H₂⁺ in a hard spheroid

Let r₁ and r₂ be the distances from z = −1.5 and z = 1.5 on the axis. An electron is kept to r₁ + r₂ < 4.5, with ψ = 0 on the boundary and H = −½∇² − 1/r₁ − 1/r₂, in atomic units. Enclose E, the lowest level with L_z = 1, in the 3D continuum.

Bounds are rounded outwards (lower ones down, upper ones up), as are the least and greatest ratios before they are added. Gaps come from the printed numbers.

Removing the wall and merging the charges gives E ≥ −1/2.

With ξ, η = (r₁ ± r₂)/3 and ψ = (x + iy) f(ξ)g(η), 2r₁r₂(H − ε)ψ/ψ = α(ξ) + β(η), where
  αf = (1 − ξ²)f″ − 4ξf′ − (4.5εξ² + 6ξ)f,
  βg = (η² − 1)g″ + 4ηg′ + 4.5εη²g.
For positive f and g that vanish at the wall, min α + min β ≥ 0 proves E ≥ ε, and max α + max β ≤ 0 proves E ≤ ε, since (H − ε)ψ/ψ then has one sign (Barta). Put ξ = 1 + ½t in f and η = 1 − 2t in g, with derivatives in t from now on. When a quotient's numerator and denominator are expanded in t^j(1 − t)^(n − j), it is a weighted mean of the ratios of their coefficients.

At ε = 1.8:
  αf = −(4t + t²)f″ − (8 + 4t)f′ − (14.1 + 11.1t + 2.025t²)f, and a finite α needs f″(1) = −(12/5)f′(1),
  f = (1 − t)(13 − 10t + 2t²) = 13 − 23t + 12t² − 2t³,
  α = (0.7 − 15.3t + 20.475t² − 1.95t³ − 4.05t⁴)/(13 − 10t + 2t²),
  with ratios 0.7/13 ≈ 0.054, −12.5/42 ≈ −0.298, −21.225/50 ≈ −0.425, −4.1/26 ≈ −0.158, −0.125/5 ≈ −0.025.
  βg = −(t − t²)g″ − (2 − 4t)g′ + (8.1 − 32.4t + 32.4t²)g,
  g = 1 + 3t − t² − 3t³ + t⁵,
  β = (2.1 + 9.9t − 46.9t² + 51.3t³ + 34.8t⁴ − 49.1t⁵ − 32.4t⁶ + 32.4t⁷)/(1 + 3t − t² − 3t³ + t⁵),
  with ratios 2.1/1 ≈ 2.100, 24.6/10 ≈ 2.460, 56.6/38 ≈ 1.489, 38.8/72 ≈ 0.539, 42.5/73 ≈ 0.582, 86.7/39 ≈ 2.223, 18.6/10 ≈ 1.860, 2.1/1 ≈ 2.100.
Since −0.43 + 0.53 > 0, E ≥ 1.8.

At ε = 2.2:
  αf = −(4t + t²)f″ − (8 + 4t)f′ − (15.9 + 12.9t + 2.475t²)f,
  f = (1 − t)(38 − 28t + 5t²) = 38 − 66t + 33t² − 5t³,
  α = (−76.2 − 45t + 97.65t² + 4.8t³ − (99/8)t⁴)/(38 − 28t + 5t²),
  with ratios −76.2/38 ≈ −2.005, −349.8/124 ≈ −2.821, −494.55/149 ≈ −3.319, −239.7/78 ≈ −3.073, −31.125/15 ≈ −2.075.
  βg = −(t − t²)g″ − (2 − 4t)g′ + (9.9 − 39.6t + 39.6t²)g,
  g = 1 + 4t + 2t² − 9t³ − 3t⁴ + 9t⁵ − 3t⁶,
  β = (1.9 + 4t + 29t² − 111.9t³ + 51.9t⁴ + 337.5t⁵ − 666.9t⁶ + 475.2t⁷ − 118.8t⁸)/(1 + 4t + 2t² − 9t³ − 3t⁴ + 9t⁵ − 3t⁶),
  with ratios 1.9/1 ≈ 1.900, 19.2/12 ≈ 1.600, 110.2/58 ≈ 1.900, 252.5/143 ≈ 1.766, 200.4/192 ≈ 1.044, 252.5/143 ≈ 1.766, 110.2/58 ≈ 1.900, 19.2/12 ≈ 1.600, 1.9/1 ≈ 1.900.
Since −2.00 + 1.90 < 0, E ≤ 2.2.

Polynomials fitted to flatten α and β do better, and are checked exactly. Numerical solutions guide the fits and each ε. The ranges are taken at ε ≈ E, and gaps are relative to the rise 2.51 above the free level for charge 2.
degree | range of α | range of β | lower | upper | relative gap | seconds
2 | 13 | 1.7 | 1.4 | 4.3 | 1.2 | 0.2
3 | 0.73 | 1.7 | 1.83 | 2.69 | 0.34 | 0.3
4 | 0.19 | 0.14 | 1.985 | 2.052 | 0.027 | 0.2
6 | 6.2e-4 | 0.0059 | 2.0127 | 2.0140 | 5.2e-4 | 0.1
8 | 1.4e-6 | 1.5e-4 | 2.013310 | 2.013339 | 1.2e-5 | 0.2
11 | 2.4e-11 | 2.6e-6 | 2.01332439 | 2.01332487 | 1.9e-7 | 0.2
15 | 6.1e-14 | 3.0e-10 | 2.013324628696 | 2.013324628755 | 2.4e-11 | 0.2
α and β approach the separation constants −1.513 and 1.513 (uncertified).

Varying the wall's ξ:
wall's ξ | lower | upper
1.35 | 3.52914 | 3.52915
1.5 | 2.01332 | 2.01333
1.7 | 1.03407 | 1.03408
1.9 | 0.52327 | 0.52328